Magnetization steps of spins 3/2 on a 10-site fragment of the face-centred cubic lattice

All 10 sites have spin s = 3/2. H = Σ J Sᵢ·Sⱼ over 15 bonds:
J = 1 on 1–2, 2–3, 2–5, 2–6, 3–5, 3–6, 4–7, 5–6, 5–8, 7–8, 7–9, 7–10, 8–9, 8–10, 9–10
Bound the lowest energy E(S) of each total spin. With M the total Sᶻ, which M are provably the ground state's in H − hM?

Bounds on E(S) are rounded outwards (lower ones down, upper ones up), and the largest ε is rounded up. Gaps, steps and percentages come from the printed numbers.

The polarized state has E(15) = 15×2.25 = 33.75. A magnon Σ uᵢS⁻ᵢ lowers this by ε if εuᵢ = Σⱼ J sⱼ(uᵢ − uⱼ). Here Σⱼ J sⱼ is 1.5 on {1,4}, 6 on {2,5,7,8} and 4.5 on {3,6,9,10}, which leads to ε(ε − 3/2)(ε − 6)³(ε − 15/2)(ε⁴ − 18ε³ + (387/4)ε² − (567/4)ε + 81/2) = 0. The largest ε is the top root of ε⁴ − 18ε³ + (387/4)ε² − (567/4)ε + 81/2, just under 8.6248. With each spin split into 2s spins 1/2, magnons are bosons whose hard cores and SᶻSᶻ repulsion (J > 0) only raise the energy, so E(15 − k) ≥ 33.75 − 8.6248k, and ε is the saturation field.

For S = 7, split H − 3M into solvable pieces, whose minima add up to a lower bound. S(A) sums the spins on the sites A, and a ⊗ b → c gives the sizes of two spins and of their sum. M′ is a piece's own M:
  S₁·S₂ − M′ is least at 3/2 ⊗ 3/2 → 0: −3.75 − 1×0 = −3.75; likewise S₄·S₇
  S₅·S₈ − M′ is least at 3/2 ⊗ 3/2 → 0: −3.75 − 1×0 = −3.75
  0.5 S(2,3,5,6)² − 2M′ is least at spin 1: 0.5×2 − 2×1 = −1; likewise S(7,8,9,10)²
The pieces' fields total 1 on 1, 4; 2 + 1 = 3 on 2, 5, 7, 8; 2 on 3, 6, 9, 10. The field missing on single spins costs at most 2×2×(3/2) + 4×1×(3/2) = 12. Subtract the squares' s(s+1) terms, 15. The sum is −2×3.75 − 3.75 − 2×1 − 12 − 15 = −40.25, so at M = S, E(S) ≥ −40.25 + 3S.

A moment bound minimizes ⟨H⟩ requiring only ⟨O†O⟩ ≥ 0 for spin polynomials O of a given degree (at degree 3, scalars and vectors on connected sites), and that S² acts as S(S+1) in the moments used. From degree 2 it also uses two facts about a sector's lowest state: ⟨[H, Sᵢ·Sⱼ×Sₖ]⟩ = 0, and ⟨[O, [H, O]]⟩ ≥ 0 for O = Σ c Sᵢ·Sⱼ. At S = 7 the sizes are 17 (<0.1 s), 290 (0.2 s) and 889 (0.8 s) moments. Certified bounds on E(S), with the pieces retuned for each S:
S | multiplets | magnons ≥ | pieces ≥ | degree 1 ≥ | degree 2 ≥ | degree 3 ≥ | trial ≤
14 | 9 | 25.125 | 24.750 | 12.160 | 25.041 | 25.125 | 25.126
13 | 45 | 16.500 | 15.750 | 5.085 | 17.258 | 17.465 | 17.480
12 | 165 | 7.875 | 7.750 | −1.382 | 10.225 | 10.483 | 10.519
11 | 485 | −0.750 | 0.750 | −7.221 | 3.837 | 4.103 | 4.172
10 | 1197 | −9.374 | −5.250 | −12.383 | −1.951 | −1.694 | −1.618
9 | 2553 | −17.999 | −11.250 | −16.782 | −7.141 | −6.900 | −6.804
8 | 4785 | −26.624 | −15.250 | −20.306 | −11.680 | −11.454 | −11.388
7 | 7965 | −35.249 | −19.250 | −22.884 | −15.421 | −15.167 | −15.098
6 | 11,845 | −43.874 | −22.250 | −24.550 | −18.189 | −17.912 | −17.841
5 | 15,753 | −52.498 | −24.250 | −25.607 | −20.002 | −19.788 | −19.674
4 | 18,657 | −61.123 | −25.250 | −26.161 | −21.195 | −21.041 | −20.957
3 | 19,425 | −69.748 | −26.250 | −26.251 | −21.902 | −21.771 | −21.680
2 | 17,225 | −78.373 | −26.250 | −26.251 | −22.213 | −22.079 | −21.988
1 | 11,925 | −86.998 | −26.250 | −26.251 | −22.300 | −22.190 | −22.043
0 | 4269 | −95.622 | −26.250 | −26.251 | −22.314 | −22.263 | −22.257

Relative to the spectrum's width, about 33.75 + 22.257 = 56.007, the worst gaps to the trial energies are 131% for magnons (at S = 0), 8.2% for pieces (at S = 5), 23% for degree 1 (at S = 14), 0.62% for degree 2 (at S = 6) and 0.26% for degree 3 (at S = 1).

M = S is lowest wherever its trial energy − hS is below the lower bound − hS′ of every other spin S′. That proves these steps below saturation:
  M = 0 between h = 0 and −22.19 + 22.257 = 0.067
  M = 2 between h = −21.988 + 22.19 = 0.202 and −21.771 + 21.988 = 0.217
  M = 3 between h = −21.68 + 22.079 = 0.399 and −21.041 + 21.68 = 0.639
  M = 4 between h = −20.957 + 21.771 = 0.814 and −19.788 + 20.957 = 1.169
  M = 5 between h = −19.674 + 21.041 = 1.367 and −17.912 + 19.674 = 1.762
  M = 6 between h = −17.841 + 19.788 = 1.947 and −15.167 + 17.841 = 2.674
  M = 7 between h = −15.098 + 17.912 = 2.814 and −11.454 + 15.098 = 3.644
  M = 8 between h = −11.388 + 15.167 = 3.779 and −6.9 + 11.388 = 4.488
  M = 9 between h = −6.804 + 11.454 = 4.65 and −1.694 + 6.804 = 5.11
  M = 10 between h = −1.618 + 6.9 = 5.282 and 4.103 + 1.618 = 5.721
  M = 11 between h = 4.172 + 1.694 = 5.866 and 10.483 − 4.172 = 6.311
  M = 12 between h = 10.519 − 4.103 = 6.416 and 17.465 − 10.519 = 6.946
  M = 13 between h = 17.48 − 10.483 = 6.997 and 25.125 − 17.48 = 7.645
  M = 14 between h = 25.126 − 17.465 = 7.661 and 33.75 − 25.126 = 8.624
The widest of these, at 14/15 of the full M, spans 11% of the saturation field. The table leaves M = 1 undecided.